Is the CCSD density matrix that of any state? ClPO with P–Cl at 4.2 Å, (8e, 7o)

The model geometry is Cs, with these bond lengths in Å: P–O 1.48; P–Cl 2.08. Angle: Cl–P–O 110°. From there P–Cl is set to 4.2 Å, the pieces moving rigidly. H is the Coulomb Hamiltonian of 8 electrons in the 7 natural orbitals of a ¹A′ CASSCF/cc-pVDZ solution, with 16 inner orbitals (13 a′, 3 a″) kept full. This finite model is defined by its integrals in double precision, and its lower bounds say nothing about the continuum.

Orbitals (Cs labels; main atomic weights):
1 (a′): on P; P 3s 77%, P 3p 12%
2 (a′): σ(P–O); O 2p 70%, P 3p 25%
3 (a′): in-plane π(P–O); O 2p 76%, P 3p 20%
4 (a″): π(P–O); O 2p 72%, P 3p 26%
5 (a″): π*(P–O); P 3p 64%, O 2p 25%, non-valence 11%
6 (a′): in-plane π*(P–O); P 3p 57%, O 2p 21%, non-valence 15%
7 (a′): σ*(P–O); P 3p 47%, O 2p 17%, non-valence 18%

The determinant Φ with occupations |2222000⟩ lies at −874.9492 hartree. E is H's lowest singlet eigenvalue, in millihartree (mEh) from there, and −E will be called the correlation energy. Which positivity conditions do the CCSD moments break, and does that take the CCSD energy below E?

Energy bounds are rounded outwards (lower ones down, upper ones up), and the Hartree–Fock, MP2, CCSD and CCSD(T) energies towards E. The bounds' gaps, and the percentages that follow, come from the printed numbers.

⟨H⟩ is linear in the one- and two-electron density matrices (the moments), so its minimum under conditions that every state obeys is a lower bound, here certified in interval arithmetic. The minimizing moments are called the optimum. With annihilators a, occupations n = a†a and their total N, ⟨B†B⟩ ≥ 0 for any linear combination B of monomials aa (D), a†a† (Q) or a†a (G). For aaa (T1) or a†aa (T2), the three-electron terms cancel in ⟨B†B + BB†⟩ ≥ 0. The moments are spin-invariant, and obey the sum rules ⟨X(N − 8)⟩ = ⟨XS_z⟩ = 0 for X = 1 or a†a.

Full CI (260 ¹A′ functions) gives a state Ψ with the leading weights |2222000⟩ 0.924, |2211110⟩ 0.018, |2220200⟩ 0.016, |2202020⟩ 0.012, |2121101⟩ 0.0092, |2112011⟩ 0.0087. Ψ proves E ≤ −145.971 and is numerically exact, so a lower bound's gap to that is its own slack. MP2, CCSD (iterated from the CISD amplitudes) and CCSD(T) are floating-point values for the same H, on the restricted Hartree–Fock solution that Φ relaxes to. Its HOMO–LUMO gap is 0.77 hartree. In mEh from Φ, it lies at −0.584, MP2 at −153.991, CCSD at −142.207 and CCSD(T) at −144.291.

The CCSD moments are symmetrized matrix elements between its left (Λ) and right states. They obey the sum rules and give its energy, but since the two states differ, squares need not be positive. Like the optima, they are uncertified. In this selection, n with no arrow counts both spins, and S is an orbital's spin.
rounded mean of | Ψ | CCSD | DQG+T1+T2 | DQG
n₁ | 1.994 | 1.995 | 1.994 | 1.989
n₂ | 1.970 | 1.972 | 1.970 | 1.966
n₃ | 1.942 | 1.947 | 1.940 | 1.936
n₄ | 1.935 | 1.940 | 1.933 | 1.927
n₅ | 0.068 | 0.063 | 0.070 | 0.079
n₆ | 0.060 | 0.054 | 0.061 | 0.068
n₇ | 0.032 | 0.030 | 0.032 | 0.035
a†₅↑a†₅↓a₄↓a₄↑ | −0.127 | −0.125 | −0.129 | −0.136
a†₆↑a†₆↓a₃↓a₃↑ | −0.114 | −0.111 | −0.116 | −0.122
a†₇↑a†₇↓a₂↓a₂↑ | −0.067 | −0.066 | −0.068 | −0.077
S₄·S₅ | −0.018 | −0.017 | −0.018 | −0.017
S₃·S₆ | −0.018 | −0.017 | −0.018 | −0.018

An eigenvalue is the least value of a condition's mean square over B with coefficients of norm 1. For the CCSD moments:
condition | eigenvalue | its operator B
D | −0.00029 | 0.70 a₆↓a₅↑ − 0.70 a₆↑a₅↓ + …
Q | −0.00032 | 0.81 a†₄↑a†₄↓ − 0.57 a†₃↑a†₃↓ + 0.10 a†₅↑a†₅↓ + …
G | −0.00029 | 0.71 a†₄↑a₅↓ − 0.70 a†₃↑a₆↓ + …
T1 | −0.00016 | 0.72 a₅↓a₅↑a₁↑ − 0.57 a₆↓a₆↑a₁↑ − 0.21 a₇↓a₆↑a₃↑ + 0.18 a₇↓a₅↑a₄↑ + 0.13 a₇↑a₆↓a₃↑ + …
T2 | −0.00033 | 0.48 n₅↑a₄↑ + 0.31 a†₆↑a₅↑a₃↑ + 0.28 n₅↓a₄↑ + 0.27 a†₇↑a₅↑a₂↑ + 0.24 n₆↑a₄↑ + …

CCSD violates D, for example on orbitals 3 [in-plane π(P–O)], 4 [π(P–O)], 5 [π*(P–O)] and 6 [in-plane π*(P–O)]. Take B₁ = a₄↑a₃↑ and B₂ = a₆↑a₅↑.
rounded mean of | Ψ | CCSD
B₁†B₁ = n₃↑n₄↑ | 0.94252 | 0.94564
B₂†B₂ = n₅↑n₆↑ | 0.00445 | 0.00229
B₁†B₂ = a†₃↑a†₄↑a₆↑a₅↑ | 0.05224 | 0.04803
In the last column the cross term's size exceeds the Cauchy–Schwarz limit √(0.94564×0.00229) = 0.04654. For B = B₁ − 18B₂, ⟨B†B⟩ = 0.94564 + 324×0.00229 − 36×0.04803 = −0.04148, against 0.50368 in Ψ.

CCSD violates Q, for example on orbitals 3 [in-plane π(P–O)], 4 [π(P–O)], 5 [π*(P–O)] and 6 [in-plane π*(P–O)]. Take B₁ = a†₅↑a†₆↑ and B₂ = a†₃↑a†₄↑.
rounded mean of | Ψ | CCSD
B₁†B₁ = (1−n₅↑)(1−n₆↑) = 1 − n₅↑ − n₆↑ + n₅↑n₆↑ | 0.94042 | 0.94387
B₂†B₂ = (1−n₃↑)(1−n₄↑) = 1 − n₃↑ − n₄↑ + n₃↑n₄↑ | 0.00435 | 0.00229
B₁†B₂ = a₆↑a₅↑a†₃↑a†₄↑ = a†₃↑a†₄↑a₆↑a₅↑ | 0.05224 | 0.04803
In the last column the cross term's size exceeds the Cauchy–Schwarz limit √(0.94387×0.00229) = 0.04649. For B = B₁ − 17B₂, ⟨B†B⟩ = 0.94387 + 289×0.00229 − 34×0.04803 = −0.02734, against 0.42141 in Ψ.

CCSD violates G, for example on orbitals 3 [in-plane π(P–O)], 4 [π(P–O)], 5 [π*(P–O)] and 6 [in-plane π*(P–O)]. Take B₁ = a†₆↑a₄↓, B₂ = a†₅↑a₃↓ and B₃ = a†₄↑a₆↓.
rounded mean of | Ψ | CCSD
B₁†B₁ = n₄↓(1−n₆↑) = n₄↓ − n₄↓n₆↑ | 0.94535 | 0.94861
B₂†B₂ = n₃↓(1−n₅↑) = n₃↓ − n₃↓n₅↑ | 0.94483 | 0.94819
B₃†B₃ = (1−n₄↑)n₆↓ = n₆↓ − n₄↑n₆↓ | 0.00798 | 0.00590
B₁†B₂ = a†₄↓a₆↑a†₅↑a₃↓ = −a†₄↓a†₅↑a₆↑a₃↓ | 0.00221 | 0.00226
B₁†B₃ = a†₄↓a₆↑a†₄↑a₆↓ = −a†₄↑a†₄↓a₆↓a₆↑ | 0.01359 | 0.01379
B₂†B₃ = a†₃↓a₅↑a†₄↑a₆↓ = a†₃↓a†₄↑a₆↓a₅↑ | 0.07878 | 0.07510
For B = B₁ + 4B₂ − 47B₃, the last column gives ⟨B†B⟩ = 0.94861 + 16×0.94819 + 2209×0.00590 + 8×0.00226 − 94×0.01379 − 376×0.07510 = −0.36303, against 2.80939 in Ψ.

The lower bounds L are:
conditions | L | gap over −E | seconds
DQ | −904.154 | 519% | 0.07
DQG | −153.816 | 5.4% | 0.1
DQG+T1 | −151.127 | 3.5% | 0.3
DQG+T1+T2 | −146.938 | 0.66% | 1.8
Each comes with an identity ⟨H⟩ − L = a sum of squares, which holds for any moments that obey the sum rules. Split by condition, the certificates found give, in mEh:
certificate | moments | D | Q | G | T1 | T2 | rounding | ⟨H⟩ − L
DQ | Ψ | 175.925 | 582.257 | – | – | – | 0.001 | 758.183
DQ | CCSD | 174.249 | 587.698 | – | – | – | 0.000 | 761.947
DQG | Ψ | 0.298 | 1.416 | 6.130 | – | – | 0.001 | 7.845
DQG | CCSD | 0.194 | 1.449 | 9.966 | – | – | 0.000 | 11.609
DQG+T1 | Ψ | 0.054 | 0.292 | 3.217 | 1.592 | – | 0.001 | 5.156
DQG+T1 | CCSD | 0.026 | 0.255 | 7.693 | 0.946 | – | 0.000 | 8.920
DQG+T1+T2 | Ψ | 0.000 | 0.004 | 0.236 | 0.000 | 0.726 | 0.001 | 0.967
DQG+T1+T2 | CCSD | 0.000 | 0.049 | 1.287 | 0.000 | 3.394 | 0.001 | 4.731

CCSD is at least 3.764 mEh above E (about 2.6% of −E), although no state has its moments. CCSD(T) is at least 1.680 mEh above E (about 1.2% of −E). DQG already shows that MP2 is below E, and DQG+T1+T2 puts it at least 7.053 mEh below (about 4.8% of −E).